Certifying the spin gap of a C₁₀H₁₀ hydrocarbon with one square in the Hubbard model

The molecule is C₁₀H₁₀, with the SMILES C=CC=CC(=C)C1=CC=C1. Its 10 carbons, numbered in that order, have one π orbital each, and the 10 bonds are 1–2–3–4–5–6, 7–8–9–10, 5–7 and 7–10. The Hamiltonian is H = −t Σ hᵢⱼ + U Σ nᵢ↑nᵢ↓, where hᵢⱼ = Σσ (c†ᵢσ cⱼσ + h.c.) hops along a bond. Here t = 1 and U = 1, so energies are in units of t.

For 10 π electrons in this finite lattice model, E(S) is the lowest energy with total spin S. Which spin lies lowest, and by how much?

Bounds are rounded outwards (lower ones down, upper ones up). Gaps and percentages come from the rounded numbers.

The Hückel levels are ±2.264, ±1.732, ±1.279, ±0.488 and 0 (twice), so 10 free electrons leave an open shell, with two in the two orbitals at 0. That level is spanned by |6⟩ − |7⟩ + |9⟩ and |8⟩ − |10⟩, which share no atom. Atoms 1, 3, 5, 8 and 10 form one sublattice, against five in the other, so Lieb's theorem gives S = 0, but not the size of the gap. The table has the first four of the six possible spins.

S | multiplets | free electrons | E(S) ≤ (Lanczos vector)
0 | 19,404 | −11.53 | −9.4561
1 | 29,700 | −11.53 | −9.4202
2 | 12,375 | −10.55 | −8.6614
3 | 1,925 | −7.99 | −6.5458

The trial states suggest Δ = E(1) − E(0) ≈ 0.0359, but a positive lower bound on Δ needs a lower bound on E(1) above −9.4561. We minimize ⟨H⟩ over moments for which ⟨A†B⟩ is a positive semidefinite matrix, and verify the dual solution in interval arithmetic. The sector enters as ⟨A†Z⟩ = 0 for Z = Σnᵢ − 10 and the total Sᶻ − S and S⁺, which annihilate a multiplet's top state. Moments are averaged over particle–hole conjugation and the symmetry (8↔10). Rung 0 draws A and B from 1, cᵢσ, nᵢ, nᵢ↑nᵢ↓, cᵢ↑cᵢ↓ and the spins Sᵢ, and each later rung adds a family, all together with adjoints, spin-rotated images and i ↔ j.

rung | added | moments | seconds | E(0) ≥ | E(1) ≥ | Δ ≥ | Δ ≤
0 | – | 177 and 313 | 0.2 | −11.5271 | −11.5271 | −2.0710 | 2.1069
1 | nᵢ↓cᵢ↑ on the 10 atoms | 230 and 423 | 0.2 | −9.7594 | −9.5957 | −0.1396 | 0.3392
2 | Sᶻᵢcⱼ↑ + S⁻ᵢcⱼ↓ on the 10 bonds | 398 and 787 | 0.8 | −9.5573 | −9.4931 | −0.0370 | 0.1371
3 | Sᶻᵢcₖ↑ + S⁻ᵢcₖ↓ on the 10 pairs i, k two bonds apart | 686 and 1398 | 3.1 | −9.5109 | −9.4552 | 0.0009 | 0.0907
4 | nᵢcⱼ↑ on the 10 bonds | 1016 and 2104 | 9.5 | −9.5067 | −9.4491 | 0.0070 | 0.0865
5 | c†c and cc on all 45 pairs (the D, Q and G conditions) | 1796 and 4295 | 56 | −9.4689 | −9.4292 | 0.0269 | 0.0487

Rung 3 is the first to prove Δ > 0, and the last bracket is 61% as wide as the expected gap. For the other spins, rung 1 without the condition on S⁺ gives E(S) ≥ −8.7472 for all S ≥ 2. So the ground state is a singlet, and these bounds put every other spin at least 0.0269 higher. The differences of each rung's two lower bounds, 0.1637, 0.0642, 0.0557, 0.0576 and 0.0397 from rung 1 on, are only estimates. At rung 4, a rotation-invariant mixture with only ⟨S²⟩ ≥ 2 has 1016 moments and gives E(1) ≥ −9.5061, a loss of 0.0570. Keeping Sᶻ = 1 but dropping the condition on S⁺ gives −9.4492, a loss of 0.0001.

Some uncertified moments at rung 5, beside the symmetry-averaged trial states', are:

moment | S = 0, optimum | S = 0, trial | S = 1, optimum | S = 1, trial
⟨Sᶻ₁⟩ | 0.000 | 0.000 | −0.011 | −0.012
⟨Sᶻ₂⟩ | 0.000 | 0.000 | 0.004 | 0.003
⟨Sᶻ₃⟩ | 0.000 | 0.000 | −0.014 | −0.014
⟨Sᶻ₄⟩ | 0.000 | 0.000 | 0.010 | 0.010
⟨Sᶻ₅⟩ | 0.000 | 0.000 | −0.023 | −0.024
⟨Sᶻ₆⟩ | 0.000 | 0.000 | 0.195 | 0.194
⟨Sᶻ₇⟩ | 0.000 | 0.000 | 0.169 | 0.171
⟨Sᶻ₈⟩ | 0.000 | 0.000 | 0.254 | 0.254
⟨h₁₂⟩ | 1.705 | 1.713 | 1.707 | 1.713
⟨h₂₃⟩ | 0.939 | 0.933 | 0.939 | 0.934
⟨h₃₄⟩ | 1.574 | 1.582 | 1.575 | 1.581
⟨h₄₅⟩ | 0.856 | 0.849 | 0.856 | 0.850
⟨h₅₆⟩ | 1.405 | 1.416 | 1.388 | 1.396
⟨h₅₇⟩ | 0.977 | 0.973 | 0.994 | 0.993
⟨h₇₈⟩ | 0.864 | 0.864 | 0.860 | 0.860
⟨h₈₉⟩ | 1.057 | 1.058 | 1.075 | 1.077
electrons per orbital at −1.279 | 1.977 | 1.978 | 1.979 | 1.980
electrons per orbital at −0.488 | 1.947 | 1.954 | 1.950 | 1.954
electrons per orbital at 0.000 | 1.000 | 1.000 | 1.000 | 1.000
electrons per orbital at 0.488 | 0.053 | 0.047 | 0.050 | 0.045

For other values of U the first rungs give these lower bounds on Δ.

U | E(0) ≤ | E(1) ≤ | difference | rung 1 | rung 2 | rung 3 | rung 4
2 | −7.797 | −7.687 | 0.110 | −0.368 | −0.083 | −0.001 | 0.014
4 | −5.499 | −5.265 | 0.234 | −0.632 | −0.148 | −0.003 | 0.014
8 | −3.258 | −3.048 | 0.210 | −0.624 | −0.168 | 0.014 | 0.022
16 | −1.730 | −1.615 | 0.115 | −0.401 | −0.118 | 0.025 | 0.029